A particle in a polyiamond of 42 triangles

·· ·· ·· ·· ·· ▲A ·· ·· ·· ··
·· ·· ▲B ▼C ▲D ▼E ▲F ·· ▲G ··
▼H ▲I ▼J ▲K ▼L ▲M ▼N ▲O ▼P ▲Q
▲R ▼S ▲T ▼U ▲V ▼W ▲X ▼Y ▲Z ··
▼a ▲b ▼c ▲d ▼e ▲f ▼g ▲h ▼i ··
·· ▼j ▲k ▼l ▲m ▼n ▲o ▼p ·· ··

These equilateral triangles of side 1 are joined along their common edges. Bound the lowest eigenvalue λ₁ of the continuum −∇² with hard walls. Where is the particle?

Bounds are rounded outwards (lower ones down, upper ones up), and the tabulated levels μ are rounded down. Gaps come from the printed bounds.

The area is 21√3/2, so Faber–Krahn gives λ₁ ≥ 0.9990. Along the three lattice directions, chord lengths ℓ are at most (5, 5, 5) in K, L, M, U, V, W, X, e, f and g; (5, 5, 4) in J, N, O, T, Y, c, d and n; (5, 4, 4) in I, S, l and m. Each chord costs at least π²/ℓ², |∇ψ|² is 2/3 of the three squared derivatives' sum, and no triangle, listed or not, has a smaller Σ1/ℓ² than the first, so λ₁ ≥ (2π²/3)(1/25 + 1/25 + 1/25) ≥ 0.7895.

Crouzeix–Raviart functions are linear on each triangle and match only at edge midpoints. Their lowest level μ obeys μu = 16u − 4s, where s sums u over the other edges of an edge's two triangles. By Collatz–Wielandt, the largest s/u for any positive u on the 53 inner edges bounds μ from below:

edge | u | s | s/u ≤
AE | 16 | 34 + 24 = 58 | 3.625
BC | 17 | 34 + 29 = 63 | 3.706
BJ | 34 | 17 + 44 + 64 = 125 | 3.677
CD | 29 | 17 + 34 + 57 = 108 | 3.725
DE | 34 | 16 + 29 + 57 + 24 = 126 | 3.706
DL | 57 | 29 + 34 + 75 + 76 = 214 | 3.755
EF | 24 | 16 + 34 + 38 = 88 | 3.667
FN | 38 | 24 + 67 + 50 = 141 | 3.711
GP | 12 | 33 + 12 = 45 | 3.750
HI | 24 | 44 + 43 = 87 | 3.625
IJ | 44 | 34 + 24 + 43 + 64 = 165 | 3.750
IS | 43 | 24 + 44 + 32 + 60 = 160 | 3.721
JK | 64 | 34 + 44 + 75 + 84 = 237 | 3.704
KL | 75 | 57 + 64 + 84 + 76 = 281 | 3.747
KU | 84 | 64 + 75 + 82 + 94 = 315 | 3.750
LM | 76 | 57 + 75 + 67 + 86 = 285 | 3.750
MN | 67 | 38 + 76 + 86 + 50 = 250 | 3.732
MW | 86 | 76 + 67 + 95 + 84 = 322 | 3.745
NO | 50 | 38 + 67 + 33 + 48 = 186 | 3.720
OP | 33 | 12 + 50 + 48 + 12 = 122 | 3.697
OY | 48 | 50 + 33 + 63 + 34 = 180 | 3.750
PQ | 12 | 12 + 33 = 45 | 3.750
RS | 32 | 43 + 15 + 60 = 118 | 3.688
Ra | 15 | 32 + 23 = 55 | 3.667
ST | 60 | 43 + 32 + 82 + 68 = 225 | 3.750
TU | 82 | 84 + 60 + 68 + 94 = 306 | 3.732
Tc | 68 | 60 + 82 + 48 + 65 = 255 | 3.750
UV | 94 | 84 + 82 + 95 + 91 = 352 | 3.745
VW | 95 | 86 + 94 + 91 + 84 = 355 | 3.737
Ve | 91 | 94 + 95 + 76 + 76 = 341 | 3.748
WX | 84 | 86 + 95 + 63 + 70 = 314 | 3.739
XY | 63 | 48 + 84 + 70 + 34 = 236 | 3.747
Xg | 70 | 84 + 63 + 66 + 49 = 262 | 3.743
YZ | 34 | 48 + 63 + 16 = 127 | 3.736
Zi | 16 | 34 + 24 = 58 | 3.625
ab | 23 | 15 + 48 + 23 = 86 | 3.740
bc | 48 | 68 + 23 + 23 + 65 = 179 | 3.730
bj | 23 | 23 + 48 + 13 = 84 | 3.653
cd | 65 | 68 + 48 + 76 + 52 = 244 | 3.754
de | 76 | 91 + 65 + 52 + 76 = 284 | 3.737
dl | 52 | 65 + 76 + 25 + 28 = 194 | 3.731
ef | 76 | 91 + 76 + 66 + 52 = 285 | 3.750
fg | 66 | 70 + 76 + 52 + 49 = 247 | 3.743
fn | 52 | 76 + 66 + 28 + 25 = 195 | 3.750
gh | 49 | 70 + 66 + 24 + 23 = 183 | 3.735
hi | 24 | 16 + 49 + 23 = 88 | 3.667
hp | 23 | 49 + 24 + 13 = 86 | 3.740
jk | 13 | 23 + 25 = 48 | 3.693
kl | 25 | 52 + 13 + 28 = 93 | 3.720
lm | 28 | 52 + 25 + 28 = 105 | 3.750
mn | 28 | 52 + 28 + 25 = 105 | 3.750
no | 25 | 52 + 28 + 13 = 93 | 3.720
op | 13 | 23 + 25 = 48 | 3.693

So μ ≥ 16 − 4×214/57 = 56/57, from DL. Liu's bound 1/λ₁ ≤ 1/μ + (0.1893h)² allows for what such functions miss on triangles of side h. With h = 1 it gives λ₁ ≥ 0.9490. From above, take a continuous piecewise linear ψ with these values on the lattice with h = 1/2, where dots lie on the wall:

                         ·
                       ·   ·
             ·   ·   ·   2   ·       ·
           ·   4   5   5   4   ·   ·   ·
 ·   ·   ·   6   9  10   9   6   ·   1   ·
   ·   3   7  12  14  14  12   7   3   1   ·
     ·   7  13  16  18  16  13   7   ·   ·   ·
   ·   5  11  16  19  19  16  12   6   ·
 ·   3   9  14  18  19  18  14   9   3   ·
   ·   5  10  14  16  16  14  10   5   ·
     ·   5   9  11  12  11   9   5   ·
       ·   3   5   6   6   5   3   ·
         ·   ·   ·   ·   ·   ·   ·

With Σψ² = 7523 and Σψψ′ = 20964 over neighbouring pairs, λ₁ ≤ 32(22569 − 20964)/(22569 + 20964) ≤ 1.180. On finer meshes, the same two methods give:

h | edges | μ | lower | upper | gap/upper | time
1/2 | 232 | 1.097 | 1.086 | 1.169 | 7.1% | 20 ms
1/4 | 968 | 1.115 | 1.112 | 1.141 | 2.5% | 40 ms
1/8 | 3952 | 1.12247 | 1.1217 | 1.1318 | 0.89% | 0.1 s
1/16 | 15968 | 1.1250 | 1.1248 | 1.1286 | 0.34% | 1.6 s (also bounding λ₂ to λ₅)

Given λ₂ ≥ 2.79 from the last mesh, Lehmann–Goerisch with 2873 quartic functions narrows this to 1.126707 ≤ λ₁ ≤ 1.126721.

From the largest down, the probabilities in the best trial state, and in brackets those of the Crouzeix–Raviart eigenvector at h = 1 (both uncertified), are V 9.4% (8.9%), W 8.0% (8.0%), U 7.9% (7.6%), e 7.5% (6.8%), M 5.6% (5.9%), K 5.5% (5.6%), X 5.4% (5.4%), T 5.2% (5.0%), f 4.9% (4.4%), d 4.9% (4.4%), L 4.7% (4.9%), g 4.2% (4.0%) and the other 30 together 26.8% (29.1%).